Onsager's bound for 18 fermions with six internal states around a charge 18

In atomic units and in the continuum, 18 fermions of unit mass, each with six internal states, around a fixed charge 18 have H = Σ (pᵢ²/2 − 18/rᵢ) + Σ 1/rᵢⱼ, with 153 pairs. Bound the lowest energy E.

Final and intermediate bounds are rounded outwards (lower ones down, upper ones up), with their coefficients rounded in the safe direction. Gaps and percentages come from the printed numbers.

1. Bare shells. The repulsion is positive and can be dropped. The levels −162/n², with 6n² places each, fill as 6, 12, so E ≥ −162·(6 + 12/4) = −1458.

2. Screened shells. Let v = δ/(e^(δr) − 1). Lowering the centrifugal 1/r² to v² + δv makes −18v solvable (Eckart), with levels −(18/n − nδ/2)²/2 for all ℓ < n. Once n²δ ≥ 36 a level counts as 0, which is higher. Their filled sum is at least
S = −3(18 − δ/2)² − 6(9 − δ)² = −1458 + 162δ − 27δ²/4.
A cloud with potential Q(1/r − v) turns p²/2 − 18/r into Q/18 of the screened operator plus 1 − Q/18 of the bare one, and each is filled separately.

3. One kernel for everything. The kernel w = 1/r − v has a positive Fourier transform (Mathieu's inequality), and w(0) = δ/2. So the w-energy of 18 unit charges and a central −Q, self-energies included, isn't negative: Σ 1/rᵢⱼ ≥ QΣ w(rᵢ) − (18 + Q²)δ/4. Here and below, the rows show the best Q from a scan of integers, and a few others.
Q = 9: E ≥ (1/2)S − (1/2)·1458 − (18/4 + 81/4)δ ≥ −1458 + 56.25δ − 3.375δ², at least −1223.7 for δ = 8.3.
Q = 12: E ≥ (2/3)S − (1/3)·1458 − (18/4 + 144/4)δ ≥ −1458 + 67.5δ − 4.5δ², at least −1204.9 for δ = 7.5.
Q = 18: E ≥ S − (18/4 + 324/4)δ ≥ −1458 + 76.5δ − 6.75δ², at least −1241.3 for δ = 5.7.

4. Onsager's inequality. The kernel (1 − e^(−μr))/r < 1/r is positive definite, and completing its square about a potential u(r)/r with u(0) = 0 gives Σ 1/rᵢⱼ ≥ Σ u(rᵢ)/rᵢ − ½∫(u′² + u″²/μ²)dr − 9μ. For u = Q(1 − rv) the integral term is Q²(δ + δ³/(5μ²))(15 − π²)/36, and (15 − π²)/36 < 1/7. The best μ/δ is near (2Q²/315)^(1/3).
Q = 9, μ = 0.8δ: E ≥ (1/2)S − (1/2)·1458 − (81/7 + 81/(35·0.8²) + 18·0.8/2)δ ≥ −1458 + 58.61δ − 3.375δ², at least −1203.6 for δ = 8.7.
Q = 13, μ = δ: E ≥ (13/18)S − (5/18)·1458 − (169/7 + 169/(35·1²) + 18·1/2)δ ≥ −1458 + 79.02δ − 4.875δ², at least −1137.8 for δ = 8.1.
Q = 18, μ = 1.3δ: E ≥ S − (324/7 + 324/(35·1.3²) + 18·1.3/2)δ ≥ −1458 + 98.53δ − 6.75δ², at least −1098.5 for δ = 7.3.

5. A trial state. For this bound, take the filling 1s⁶ 2p¹², which needn't be the atom's own. Average over determinants and drop exchange. By Newton's theorem each pair repels by at most ⟨1/r⟩ of its later member, so each subshell sees a point charge Z* and can be hydrogenic. Within a nodeless one there is a further factor 1 − C(4n, 2n)/16ⁿ, at most 5/8 for 1s and 0.73 for 2p.
1s⁶: Z* = 18 − 2.5·5/8 = 16.4375, energy −6·16.4375²/2 ≤ −810.5
2p¹²: Z* = 18 − 6 − 5.5·0.73 = 7.985, energy −12·7.985²/8 ≤ −95.6
The sum gives E ≤ −906.1.

Result: −1098.5 ≤ E ≤ −906.1. Relative to the trial state's total binding, 906.1, the gaps are 60.9% (no repulsion), 33.0% (Onsager, one kernel) and 21.2% (Onsager). Screening with Q = 18 closes 65.1% of the first gap.

Uncertified slack: at Q = 18 and δ = 7.3 the true one-particle levels are 1s⁶ −102.96, 2s⁶ −1.45, with 6 left near zero. They sum to about −626.5, against S ≈ −635.1, so step 2 loses 8.6. A numerical mean field with exchange gives −929.6, which is 23.5 below the trial bound. That leaves 160.3 of the gap 192.4 to Onsager's step and that estimate's own error.

Second case. 18 fermions of unit mass, each with six internal states, around a fixed charge 22 have H = Σ (pᵢ²/2 − 22/rᵢ) + Σ 1/rᵢⱼ, with 153 pairs.

1. Bare shells. The levels −242/n², with 6n² places each, fill as 6, 12, so E ≥ −242·(6 + 12/4) = −2178.

2. Screened shells. Their filled sum is at least
S = −3(22 − δ/2)² − 6(11 − δ)² = −2178 + 198δ − 27δ²/4.

3. One kernel for everything.
Q = 9: E ≥ (9/22)S − (13/22)·2178 − (18/4 + 81/4)δ ≥ −2178 + 56.25δ − 2.762δ², at least −1892 for δ = 10.
Q = 12: E ≥ (6/11)S − (5/11)·2178 − (18/4 + 144/4)δ ≥ −2178 + 67.5δ − 3.682δ², at least −1869 for δ = 9.2.
Q = 18: E ≥ (9/11)S − (2/11)·2178 − (18/4 + 324/4)δ ≥ −2178 + 76.5δ − 5.523δ², at least −1914 for δ = 6.9.

4. Onsager's inequality. The kernel (1 − e^(−μr))/r < 1/r is positive definite, and completing its square about a potential u(r)/r with u(0) = 0 gives Σ 1/rᵢⱼ ≥ Σ u(rᵢ)/rᵢ − ½∫(u′² + u″²/μ²)dr − 9μ. The best μ/δ is near (2Q²/315)^(1/3).
Q = 9, μ = 0.8δ: E ≥ (9/22)S − (13/22)·2178 − (81/7 + 81/(35·0.8²) + 18·0.8/2)δ ≥ −2178 + 58.61δ − 2.762δ², at least −1868 for δ = 11.
Q = 13, μ = δ: E ≥ (13/22)S − (9/22)·2178 − (169/7 + 169/(35·1²) + 18·1/2)δ ≥ −2178 + 79.02δ − 3.989δ², at least −1787 for δ = 9.9.
Q = 18, μ = 1.3δ: E ≥ (9/11)S − (2/11)·2178 − (324/7 + 324/(35·1.3²) + 18·1.3/2)δ ≥ −2178 + 98.53δ − 5.523δ², at least −1739 for δ = 8.9.
Q = 20, μ = 1.4δ: E ≥ (10/11)S − (1/11)·2178 − (400/7 + 400/(35·1.4²) + 18·1.4/2)δ ≥ −2178 + 104.4δ − 6.137δ², at least −1734 for δ = 8.5.

5. A trial state.
1s⁶: Z* = 22 − 2.5·5/8 = 20.4375, energy −6·20.4375²/2 ≤ −1253
2p¹²: Z* = 22 − 6 − 5.5·0.73 = 11.985, energy −12·11.985²/8 ≤ −215
The sum gives E ≤ −1468.

Result: −1734 ≤ E ≤ −1468. Relative to the trial state's total binding, 1468, the gaps are 48.4% (no repulsion), 27.3% (Onsager, one kernel) and 18.1% (Onsager). Screening with Q = 20 closes 62.5% of the first gap.

Uncertified slack: at Q = 20 and δ = 8.5 the true one-particle levels are 1s⁶ −165.2, 2s⁶ −7.8, 2p⁶ −4.0. They sum to about −1062, against (10/11)S − (1/11)·2178 ≈ −1091, so step 2 loses 29. A numerical mean field with exchange gives −1503, which is 35 below the trial bound. That leaves 202 of the gap 266 to Onsager's step and that estimate's own error.